Order of two Bloch levels at Γ in a hexagonal lattice with plane group p3m1

A particle in the infinite continuum has H = −∇² + V, with

V = −0.5 C₁ − 0.2 C₂ − 0.3 C₃
C₁ = cos x + cos y + cos(x − y)
C₂ = cos 2x + cos 2y + cos(2x − 2y)
C₃ = sin 2x − sin 2y − sin(2x − 2y)

The coordinates are the phases bᵢ·r of the cell's reciprocal basis, so ∇² = ∂x² + ∂x∂y + ∂y², with energies in units of ħ²b₁²/2m. Reciprocal vectors G = (h, j) have integer entries, and |G|² = h² + hj + j².

At Bloch vector k = (0, 0), sector A is even under (x, y) → (−x + y, y) and (−y, −x). Sector B is odd under (−x + y, y) and (−y, −x). Bound their lowest levels, E_A and E_B, and Δ = E_B − E_A.

Bounds and percentage ranges are rounded outwards (lower limits down, upper ones up). Percentages and bounds on Δ come from the printed numbers.

Term by term V ≥ −(0.5×3 + 0.2×3 + 0.3×3) = −3, and subdividing the cell proves V ≥ v = −2.11.

Sector A has symmetrized waves of kinetic energy 0, 1, 1, …, of which ten are needed.

function | kinetic energy t | mean square
f₁ = 1 | 0 | 1
f₂ = cos x + cos y + cos(x − y) | 1 | 3/2
f₃ = sin x − sin y − sin(x − y) | 1 | 3/2
f₄ = cos(2x − y) + cos(x − 2y) + cos(x + y) | 3 | 3/2
f₅ = cos 2x + cos 2y + cos(2x − 2y) | 4 | 3/2
f₆ = sin 2x − sin 2y − sin(2x − 2y) | 4 | 3/2
f₇ = cos(3x − 2y) + cos(3x − y) + cos(2x − 3y) + cos(2x + y) + cos(x − 3y) + cos(x + 2y) | 7 | 3
f₈ = sin(3x − 2y) − sin(3x − y) + sin(2x − 3y) − sin(2x + y) − sin(x − 3y) + sin(x + 2y) | 7 | 3
f₉ = cos 3x + cos 3y + cos(3x − 3y) | 9 | 3/2
f₁₀ = sin 3x − sin 3y − sin(3x − 3y) | 9 | 3/2

C₁f₁ = f₂
C₂f₁ = f₅
C₃f₁ = f₆
Vf₁ = −0.5 f₂ − 0.2 f₅ − 0.3 f₆
C₁f₂ = (3/2) f₁ + f₂ + f₄ + (1/2) f₅
C₂f₂ = (1/2) f₂ + f₄ + (1/2) f₇ + (1/2) f₉
C₃f₂ = (1/2) f₃ − (1/2) f₈ + (1/2) f₁₀
Vf₂ = −0.75 f₁ − 0.6 f₂ − 0.15 f₃ − 0.7 f₄ − 0.25 f₅ − 0.1 f₇ + 0.15 f₈ − 0.1 f₉ − 0.15 f₁₀

So f₁ has energy θ = 0, and squared couplings (after normalization) w₂ = 0.5²×(3/2) = 0.375, w₅ = 0.2²×(3/2) = 0.06 and w₆ = 0.3²×(3/2) = 0.135. Orthogonal to f₁ and f₂, H ≥ t + v ≥ 1 − 2.11 = −1.11. So E = −1.14 is a lower bound if the Schur complement of H − E on f₁ and f₂ is nonnegative. Each other function lowers that by at most the product of its couplings over t + v − E, which leaves [[a, b], [b, c]], with
a = 1.14 − 0.195/3.03 ≥ 1.075
c = 2.31 − 0.03375/0.03 − 0.735/2.03 − 0.09375/3.03 − 0.0975/6.03 − 0.04875/8.03 ≥ 0.769
|b| = |−0.75 − 0.075/3.03| ≤ 0.775
As a > 0 and ac ≥ b², E_A ≥ −1.14. From above, f₁ + u f₂ has energy (−1.5 u + 0.6 u²)/(1 + 1.5 u²), and u = 0.59 gives E_A ≤ −0.44.

Sector B starts at t = 3, 7, 7, …, of which nine are needed.

function | t | mean square
g₁ = sin(2x − y) − sin(x − 2y) − sin(x + y) | 3 | 3/2
g₂ = cos(3x − 2y) − cos(3x − y) − cos(2x − 3y) + cos(2x + y) + cos(x − 3y) − cos(x + 2y) | 7 | 3
g₃ = sin(3x − 2y) + sin(3x − y) − sin(2x − 3y) − sin(2x + y) − sin(x − 3y) − sin(x + 2y) | 7 | 3
g₄ = cos(4x − 3y) − cos(4x − y) − cos(3x − 4y) + cos(3x + y) + cos(x − 4y) − cos(x + 3y) | 13 | 3
g₅ = sin(4x − 3y) + sin(4x − y) − sin(3x − 4y) − sin(3x + y) − sin(x − 4y) − sin(x + 3y) | 13 | 3
g₆ = cos(5x − 3y) − cos(5x − 2y) − cos(3x − 5y) + cos(3x + 2y) + cos(2x − 5y) − cos(2x + 3y) | 19 | 3
g₇ = sin(5x − 3y) + sin(5x − 2y) − sin(3x − 5y) − sin(3x + 2y) − sin(2x − 5y) − sin(2x + 3y) | 19 | 3
g₈ = cos(5x − 4y) − cos(5x − y) − cos(4x − 5y) + cos(4x + y) + cos(x − 5y) − cos(x + 4y) | 21 | 3
g₉ = sin(5x − 4y) + sin(5x − y) − sin(4x − 5y) − sin(4x + y) − sin(x − 5y) − sin(x + 4y) | 21 | 3

C₁g₁ = (1/2) g₃
C₂g₁ = −(1/2) g₃ + (1/2) g₅
C₃g₁ = (1/2) g₂ + (1/2) g₄
Vg₁ = −0.15 g₂ − 0.15 g₃ − 0.15 g₄ − 0.1 g₅
C₁g₂ = −(1/2) g₂ + (1/2) g₄
C₂g₂ = −(1/2) g₄ − (1/2) g₆ + (1/2) g₈
C₃g₂ = g₁ − (1/2) g₅ + (1/2) g₇ − (1/2) g₉
Vg₂ = −0.3 g₁ + 0.25 g₂ − 0.15 g₄ + 0.15 g₅ + 0.1 g₆ − 0.15 g₇ − 0.1 g₈ + 0.15 g₉

Here θ = 3, and w₂ = 0.15²×2 = 0.045, w₃ = 0.15²×2 = 0.045, w₄ = 0.15²×2 = 0.045 and w₅ = 0.1²×2 = 0.02. Keeping g₁ and g₂, with E = 2.9578 below 7 − 2.11:
a = 0.0422 − 0.045/1.9322 − 0.065/7.9322 ≥ 0.01071
c = 8.5844 − 0.09/7.9322 − 0.065/13.9322 − 0.065/15.9322 ≥ 8.5643
|b| = |−0.3 − 0.015/7.9322| ≤ 0.3019
As a > 0 and ac ≥ b², E_B ≥ 2.9578. From above, g₁ + u g₂ has energy (3 − 0.6 u + 14.5 u²)/(1 + 2 u²), and u = 0.035 gives E_B ≤ 2.9895.

So far 3.3978 ≤ Δ ≤ 4.1295, which already puts A lower. Now let P project on a sector's n functions of least kinetic energy, listed above or not. Ritz's upper bound ignores the rest. Schur's lower bound keeps the couplings to them, but lowers V to −2.11 among them. Aronszajn's lowers W = V + 2.11 ≥ 0 to WP(PWP)⁻¹PW, and also bounds the second level, which Temple's inequality needs.

sector | n | Ritz (upper) | Schur | Aronszajn | Temple | (upper − best lower)/splitting | time
A | 1 | 0.00 | −1.40 | −1.24 | no bound | 35% | 3 ms
A | 3 | −0.44 | −0.66 | −0.62 | −0.91 | 5.1% | 3 ms
A | 8 | −0.5574 | −0.5605 | −0.5604 | −0.5771 | 0.085% | 3 ms
A | 19 | −0.55989102 | −0.55989156 | −0.55989156 | −0.55990147 | 1.5×10⁻⁵% | 3 ms
B | 1 | 3.000 | 2.945 | 2.946 | 2.917 | 1.5% | 2 ms
B | 3 | 2.9776 | 2.9683 | 2.9684 | 2.9580 | 0.26% | 2 ms
B | 8 | 2.970396 | 2.970369 | 2.970369 | 2.970277 | 0.00076% | 2 ms

Hence 3.53026002 ≤ Δ ≤ 3.53028756, and A is lower. Among all the levels at this k (uncertified), E_A is band 1 and E_B is band 13.

First-order perturbation theory gives Δ = 3. Second order gives 0 − 0.375/1 − 0.195/4 ≈ −0.42375 for A, which is provably too high, by about 3.9% of |Δ|. For B it gives 3 − 0.09/4 − 0.065/10 ≈ 2.97100, which is provably too high, by 0.017% to 0.018% of |Δ|.

Against E_A ≈ −0.559892, at n = 8 the Ritz value, −0.557423, is 0.002469 too high and the Schur bound, −0.560495, is 0.000603 too low. The omitted part of the state has mean kinetic energy 9.4 and mean potential −0.2 (uncertified), where the bound assumes −2.11. Giving every omitted function the least of their kinetic energies, 9, makes the Schur bound −0.560693, which multiplies its error by 1.3. Using the floor −3 instead makes the Schur bound −0.560895, which multiplies its error by 1.7.